Bounds on the magnetization curve of the spin-1/2 Heisenberg antiferromagnet on the star lattice, J = (1, 1)

Spins 1/2 sit on the infinite star lattice (3.12²). Its 2D cell has six sites (A1 to A6), and A6(0,−1) is A6 shifted by (0,−1) cells. Each cell's nine bonds form two symmetry classes:
class 1, J₁ = 1: A1–A2, A1–A3, A2–A3, A4–A5, A4–A6, A5–A6 (making triangles)
class 2, J₂ = 1: A1–A6(0,−1), A2–A4, A3–A5(−1,0) (making dimers)
H = Σ J Sᵢ·Sⱼ − h Σ Sᶻᵢ counts each bond once, with ħ = 1. Bound the ground-state energy per site e at every h ≥ 0, and the field h* at which all spins become polarized.

Decimal bounds and ranges are rounded outwards (lower ends down, upper ends up). Gaps come from the rounded bounds.

Let c₁, c₂ be the mean of ⟨S·S⟩ over each class, and m that of ⟨Sᶻ⟩. Then e = c₁ + (1/2)c₂ − hm. A piece with total spin T has Tᶻ ≤ T, so any rising line under its levels, plotted against T, is an operator inequality in Tᶻ. Averaged over the piece's symmetry copies, it holds for these means in any state. S₁, S₂, … are a piece's spins as listed, and a sum of spins shares its letter with its quantum number.

The bond A1–A2 has levels −3/4, 1/4 at T = 0, 1, so c₁ ≥ max[−3/4, 2m − 3/4].
The bond A1–A6(0,−1) likewise gives c₂ ≥ max[−3/4, 2m − 3/4].
(a) On the triangle {A1, A2, A3}, T = S₁+S₂+S₃ gives S₁·S₂ + S₁·S₃ + S₂·S₃ = (1/2)T(T+1) − 9/8. Its lowest level for each T is −3/4, 3/4 at T = 1/2, 3/2, and Tᶻ averages to 3m. So
  3c₁ ≥ max[−3/4, (9/2)m − 3/2].
(b) On the tailed triangle {A1, A6(0,−1), A2, A3}, K = S₃+S₄, L = S₂+K and T = S₁+L give 2S₁·L + S₃·S₄ = T(T+1) − L(L+1) + (1/2)K(K+1) − 3/2. Its lowest level for each T is −9/4, −9/4, 7/4 at T = 0, 1, 2, and Tᶻ averages to 4m. So
  5c₁ + 2c₂ ≥ max[−9/4, 16m − 25/4].

Minimizing e under these, with c₁ ≤ 1/4, c₂ ≤ 1/4 and |m| ≤ 1/2, gives a broken line:
h | optimal c₁, c₂ | optimal m | e ≥
0 to 1/5 | −3/20, −3/4 | 0 | −21/40
1/5 to 1 | −1/4, −1/2 | 1/8 | −1/2 − (1/8)h
1 to 5/2 | −1/4, −5/12 | 1/6 | −11/24 − (1/6)h
above 5/2 | 1/4, 1/4 | 1/2 | 3/8 − (1/2)h
As e is concave in h, and its slope is at least −1/2, only the corners need proof, each by a positive combination of the inequalities:
  h = 0: e = (1/10)c₂ + (1/5)(5c₁ + 2c₂) ≥ −3/40 − 9/20 = −21/40
  h = 1/5: e = (1/10)(c₂ − 2m) + (1/5)(5c₁ + 2c₂) ≥ −3/40 − 9/20 = −21/40
  h = 1: e = (1/2)(c₂ − 2m) + c₁ ≥ −3/8 − 1/4 = −5/8
  h = 5/2: e = (1/2)(c₂ − 2m) + (1/2)(2c₁ − 3m) ≥ −3/8 − 1/2 = −7/8

Trial states give upper bounds. In the cone state the spins have azimuth 0° at A1, 120° at A2, 240° at A3, 300° at A4, 60° at A5, 180° at A6 in every cell, and one polar angle θ. So e ≤ −(1/4) sin²θ + (3/8) cos²θ − (1/2)h cos θ, which is least at cos θ = (2/5)h, up to 1.
State 1 has each class-2 bond at its lowest level with T = Tᶻ = 0: c₁ = 0, c₂ = −3/4 and m = 0, so e ≤ −3/8.
State 2 has each class-1 triangle at its lowest level with T = Tᶻ = 1/2, shared equally by its sites: c₁ = −1/4, c₂ = 1/36 and m = 1/6, so e ≤ −17/72 − (1/6)h.
State 3 has all spins up: c₁ = 1/4, c₂ = 1/4 and m = 1/2, so e ≤ 3/8 − (1/2)h.

The pieces are added one at a time below. Gaps are relative to 0.375, the size of the trial energy at h = 0. The last column is what the inequalities allow once e is at most the trial energy, before that is rounded.
h | e ≥ from bonds | with (a) | with (b) | e ≤ | gap | m over its saturated value
0 | −1.125 | −0.625 | −0.525 | −0.375 (state 1) | 40% | ≤ 0.40
0.5 | −1.125 | −0.625 | −0.563 | −0.375 (state 1) | 50% | ≤ 0.50
1 | −1.125 | −0.625 | −0.625 | −0.402 (state 2) | 59% | ≤ 0.63
1.5 | −1.125 | −0.709 | −0.709 | −0.486 (state 2) | 59% | ≤ 0.78
2 | −1.125 | −0.792 | −0.792 | −0.650 (cone) | 38% | 0.13 to 0.90

Above h = 5/2 the lower bound equals the polarized state's energy, so h* ≤ 5/2 = 2.5. The cone is lower than that state up to h = 5/2. So h* = 5/2 exactly.